Three-index conditions on a few orbitals: triplet CoB at 2.8 Å, (12e, 10o)

The bond is stretched from 1.67 to 2.8 Å. H is the Coulomb Hamiltonian of 12 electrons in the 10 natural orbitals of a ³A₁ CASSCF/def2-SVP solution, with 10 inner orbitals (6 a₁, 2 b₁, 2 b₂) kept full. This finite model is defined by its integrals in double precision, and its lower bounds say nothing about the continuum.

Orbitals (C2v labels; main atomic weights):
1 (a₁): σ; B 2s 59%, Co 4s 32%
2 (a₁): σ*; Co 4s 48%, B 2s 39%
3 (a₂): Co 3dδ
4 (b₂): Co 3dπ
5 (b₁): π; Co 3d 85%, B 2p 15%
6 (a₁), 7 (a₁): Co 3d
8 (b₁): π*; B 2p 84%, Co 3d 14%
9 (a₁): σ*; B 2p 59%, Co 4s 13%, non-valence 27%
10 (b₂): B 2pπ

The determinant Φ with occupations |2222211000⟩ and unpaired spins up lies at −1405.4025 hartree. E is H's lowest triplet eigenvalue, in millihartree (mEh) from there, and −E will be called the correlation energy. On which orbitals must T1 and T2′ be imposed to mend the DQG lower bound?

Energy bounds are rounded outwards (lower ones down, upper ones up). The gaps and percentages that follow come from the printed numbers.

⟨H⟩ is linear in the one- and two-electron density matrices (the moments), so its minimum under conditions that every state obeys is a lower bound, here certified in interval arithmetic. The minimizing moments are called the optimum. With annihilators a, occupations n = a†a and their total N, ⟨B†B⟩ ≥ 0 for any linear combination B of monomials aa (D), a†a† (Q) or a†a (G). For aaa (T1) or a†aa (T2), the three-electron terms cancel in ⟨B†B + BB†⟩ ≥ 0. T2′ is ⟨B†B + CC†⟩ ≥ 0, where C is of type a†aa and B adds single annihilators to it. The moments are averaged over the triplet (Ψ's below, too), and obey the sum rules ⟨S²⟩ = 2 and ⟨X(N − 12)⟩ = 0 for X = 1 or a†a.

Full CI (5,154 ³A₁ functions) gives a state Ψ with the leading weights |2222111100⟩ 0.449, |2222211000⟩ 0.175, |2211221100⟩ 0.121, |2222011200⟩ 0.113, |2022111120⟩ 0.023, |2122111110⟩ 0.020 and occupations 1.955, 1.843, 1.840, 1.837, 1.208, 1.159, 1.001, 0.951, 0.139, 0.067. With such a weight, Φ may lie well above the Hartree–Fock determinant, which would make relative gaps look smaller. Another triplet lies only about 2.2 mEh higher, so an optimum may resemble a mixture of states more than Ψ. Ψ proves E ≤ −333.47 and is numerically exact, so a lower bound's gap to that is its own slack. DQG gives E ≥ −388.6 in 0.6 s, a gap of 55.13 mEh, or 17% of the correlation energy.

Restricted to k orbitals, T1 and T2′ are matrices with one row for each operator, or k(2k² − k + 1) spin-adapted rows. The DQG optimum, with (uncertified) occupations 1.861, 1.764, 1.473, 1.467, 1.435, 1.394, 1.377, 0.737, 0.203, 0.290, violates them by over 10⁻⁵ on 4 of the 45 pairs, 44 of the 120 triples and 141 of the 210 quadruples of orbitals. An eigenvalue is the least value of a condition's mean square over B with coefficients of norm 1. Each line below adds the conditions on one of the most violated sets to DQG, or on all sets of a size at once, as separate matrices.
orbitals | rows | lowest eigenvalue | E ≥ | DQG gap closed
{4,10} | 14 | −0.018 | −388.6 | 0%
{2,6} | 14 | −0.012 | −388.6 | 0%
{1,2,8} | 48 | −0.032 | −387.7 | 1.6%
{1,2,10} | 48 | −0.030 | −387.1 | 2.7%
{1,2,9} | 48 | −0.027 | −386.4 | 4.0%
{1,2,5,8} | 116 | −0.051 | −385.2 | 6.2%
{2,5,8,9} | 116 | −0.047 | −388.0 | 1.1%
{1,2,6,7} | 116 | −0.042 | −388.4 | 0.4%
{1,2,6,8} | 116 | −0.037 | −387.6 | 1.8%
all pairs | 630 | – | −388.6 | 0%
all triples | 5760 | – | −384.4 | 7.6%

Now grow the best of those quadruples, 1 [σ], 2 [σ*], 5 [π] and 8 [π*], by adding each time the orbital that exposes the lowest eigenvalue. The DQG optimum violates T1 on the set. Take B₁ = a₅↑a₂↑a₁↓, B₂ = a₈↑a₅↓a₅↑ and B₃ = a₈↓a₈↑a₅↑ (braces are anticommutators).
rounded mean of | Ψ | DQG
{B₁†, B₁} = n₁↓n₂↑n₅↑ + (1−n₁↓)(1−n₂↑)(1−n₅↑) = 1 − n₁↓ − n₂↑ − n₅↑ + n₁↓n₂↑ + n₁↓n₅↑ + n₂↑n₅↑ | 0.5519 | 0.6328
{B₂†, B₂} = n₅↑n₅↓n₈↑ + (1−n₅↑)(1−n₅↓)(1−n₈↑) | 0.0685 | 0.0719
{B₃†, B₃} = n₅↑n₈↑n₈↓ + (1−n₅↑)(1−n₈↑)(1−n₈↓) | 0.0117 | 0.0072
{B₁†, B₂} = [n₅↑ + (1−n₅↑)]a†₁↓a†₂↑a₈↑a₅↓ = a†₁↓a†₂↑a₈↑a₅↓ | 0.0013 | −0.0006
{B₁†, B₃} = [n₅↑ + (1−n₅↑)]a†₁↓a†₂↑a₈↓a₈↑ = a†₁↓a†₂↑a₈↓a₈↑ | 0.0024 | 0.0556
{B₂†, B₃} = −[n₅↑n₈↑ − (1−n₅↑)(1−n₈↑)]a†₅↓a₈↓ = (1 − n₅↑ − n₈↑)a†₅↓a₈↓ | 0.0276 | 0.0233
For B = B₁ + 2B₂ − 7B₃, the last column gives ⟨B†B + BB†⟩ = 0.6328 + 4×0.0719 + 49×0.0072 − 4×0.0006 − 14×0.0556 − 28×0.0233 = −0.1600, against 0.5980 in Ψ.
The DQG optimum violates T2′ on the set. Take B₁ = a†₂↓a₈↓a₂↑ and B₂ = a†₁↓a₈↓a₁↑.
rounded mean of | Ψ | DQG
{B₁†, B₁} = n₂↑(1−n₂↓)n₈↓ + (1−n₂↑)n₂↓(1−n₈↓) = n₂↓ − n₂↑n₂↓ + n₂↑n₈↓ − n₂↓n₈↓ | 0.0315 | 0.0144
{B₂†, B₂} = n₁↑(1−n₁↓)n₈↓ + (1−n₁↑)n₁↓(1−n₈↓) | 0.0115 | 0.0088
{B₁†, B₂} = [n₈↓ + (1−n₈↓)]a†₁↓a†₂↑a₂↓a₁↑ = a†₁↓a†₂↑a₂↓a₁↑ | −0.0088 | −0.0153
In the last column the cross term's size exceeds the Cauchy–Schwarz limit √(0.0144×0.0088) = 0.0113. For B = B₁ + B₂, ⟨B†B + BB†⟩ = 0.0144 + 0.0088 − 2×0.0153 = −0.0074, against 0.0254 in Ψ. With 116 rows on {1,2,5,8} (0.6 s), E ≥ −385.2: 6.2% of the DQG gap is closed.

Adding orbital 3, 4, 6, 7, 9 or 10 would expose an eigenvalue of −0.0033, −0.011, −0.032, −0.030, −0.037 or −0.025, so 9 [σ*] is next. The previous optimum violates T1 on the enlarged set. Take B₁ = a₉↑a₈↑a₁↑ and B₂ = a₉↑a₈↑a₂↑.
rounded mean of | Ψ | optimum
{B₁†, B₁} = n₁↑n₈↑n₉↑ + (1−n₁↑)(1−n₈↑)(1−n₉↑) = 1 − n₁↑ − n₈↑ − n₉↑ + n₁↑n₈↑ + n₁↑n₉↑ + n₈↑n₉↑ | 0.034 | 0.033
{B₂†, B₂} = n₂↑n₈↑n₉↑ + (1−n₂↑)(1−n₈↑)(1−n₉↑) | 0.014 | 0.005
{B₁†, B₂} = [n₈↑n₉↑ − (1−n₈↑)(1−n₉↑)]a†₁↑a₂↑ = −(1 − n₈↑ − n₉↑)a†₁↑a₂↑ | 0.013 | 0.022
In the last column the cross term's size exceeds the Cauchy–Schwarz limit √(0.033×0.005) = 0.013. For B = B₁ − 2B₂, ⟨B†B + BB†⟩ = 0.033 + 4×0.005 − 4×0.022 = −0.035, against 0.038 in Ψ.
The previous optimum violates T2′ on the enlarged set. Take B₁ = a†₅↓a₉↑a₁↓ and B₂ = a†₅↓a₉↑a₂↓.
rounded mean of | Ψ | optimum
{B₁†, B₁} = n₁↓(1−n₅↓)n₉↑ + (1−n₁↓)n₅↓(1−n₉↑) = n₅↓ − n₁↓n₅↓ + n₁↓n₉↑ − n₅↓n₉↑ | 0.0329 | 0.0226
{B₂†, B₂} = n₂↓(1−n₅↓)n₉↑ + (1−n₂↓)n₅↓(1−n₉↑) | 0.0183 | 0.0115
{B₁†, B₂} = [(1−n₅↓)n₉↑ − n₅↓(1−n₉↑)]a†₁↓a₂↓ = −(n₅↓ − n₉↑)a†₁↓a₂↓ | 0.0127 | 0.0206
In the last column the cross term's size exceeds the Cauchy–Schwarz limit √(0.0226×0.0115) = 0.0161. For B = B₁ − B₂, ⟨B†B + BB†⟩ = 0.0226 + 0.0115 − 2×0.0206 = −0.0071, against 0.0258 in Ψ. With 230 rows on {1,2,5,8,9} (0.9 s), E ≥ −381.7: 13% of the DQG gap is closed.

Adding orbital 3, 4, 6, 7 or 10 would expose an eigenvalue of −0.012, −0.010, −0.045, −0.024 or −0.024, so 6 [Co 3d] is next. The previous optimum violates T1 on the enlarged set. Take B₁ = a₉↑a₆↓a₂↑ and B₂ = a₉↑a₆↑a₂↓.
rounded mean of | Ψ | optimum
{B₁†, B₁} = n₂↑n₆↓n₉↑ + (1−n₂↑)(1−n₆↓)(1−n₉↑) = 1 − n₂↑ − n₆↓ − n₉↑ + n₂↑n₆↓ + n₂↑n₉↑ + n₆↓n₉↑ | 0.024 | 0.025
{B₂†, B₂} = n₂↓n₆↑n₉↑ + (1−n₂↓)(1−n₆↑)(1−n₉↑) | 0.016 | 0.001
{B₁†, B₂} = [n₉↑ + (1−n₉↑)]a†₂↑a†₆↓a₆↑a₂↓ = a†₂↑a†₆↓a₆↑a₂↓ | −0.003 | 0.012
In the last column the cross term's size exceeds the Cauchy–Schwarz limit √(0.025×0.001) = 0.005. For B = B₁ − 2B₂, ⟨B†B + BB†⟩ = 0.025 + 4×0.001 − 4×0.012 = −0.019, against 0.100 in Ψ.
The previous optimum violates T2′ on the enlarged set. For B = a†₉↓a₉↑a₆↑, {B†, B} = n₆↑n₉↑(1−n₉↓) + (1−n₆↑)(1−n₉↑)n₉↓ = n₉↓ + n₆↑n₉↑ − n₆↑n₉↓ − n₉↑n₉↓ has the mean 0.014 in Ψ, but −0.004 in that optimum. With 402 rows on {1,2,5,6,8,9} (1.3 s), E ≥ −380.0: 16% of the DQG gap is closed.

Adding orbital 3, 4, 7 or 10 would expose an eigenvalue of −0.016, −0.014, −0.042 or −0.024, so 7 [Co 3d] is next. With 644 rows on {1,2,5,6,7,8,9} (3.0 s), E ≥ −378.4: 19% of the DQG gap is closed.

Adding orbital 3, 4 or 10 would expose an eigenvalue of −0.020, −0.019 or −0.024, so 10 [B 2pπ] is next. With 968 rows on {1,2,5,6,7,8,9,10} (3.5 s), E ≥ −372.9: 28% of the DQG gap is closed.

Adding orbital 3 or 4 would expose an eigenvalue of −0.034 or −0.056, so 4 [Co 3dπ] is next. With 1,386 rows on {1,2,4,5,6,7,8,9,10} (6.2 s), E ≥ −367.6: 38% of the DQG gap is closed.

Orbital 3 [Co 3dδ] comes last. With 1,910 rows on {1,2,3,4,5,6,7,8,9,10} (12 s), E ≥ −345.25: 79% of the DQG gap is closed, and 11.78 mEh (3.5% of the correlation energy) is left.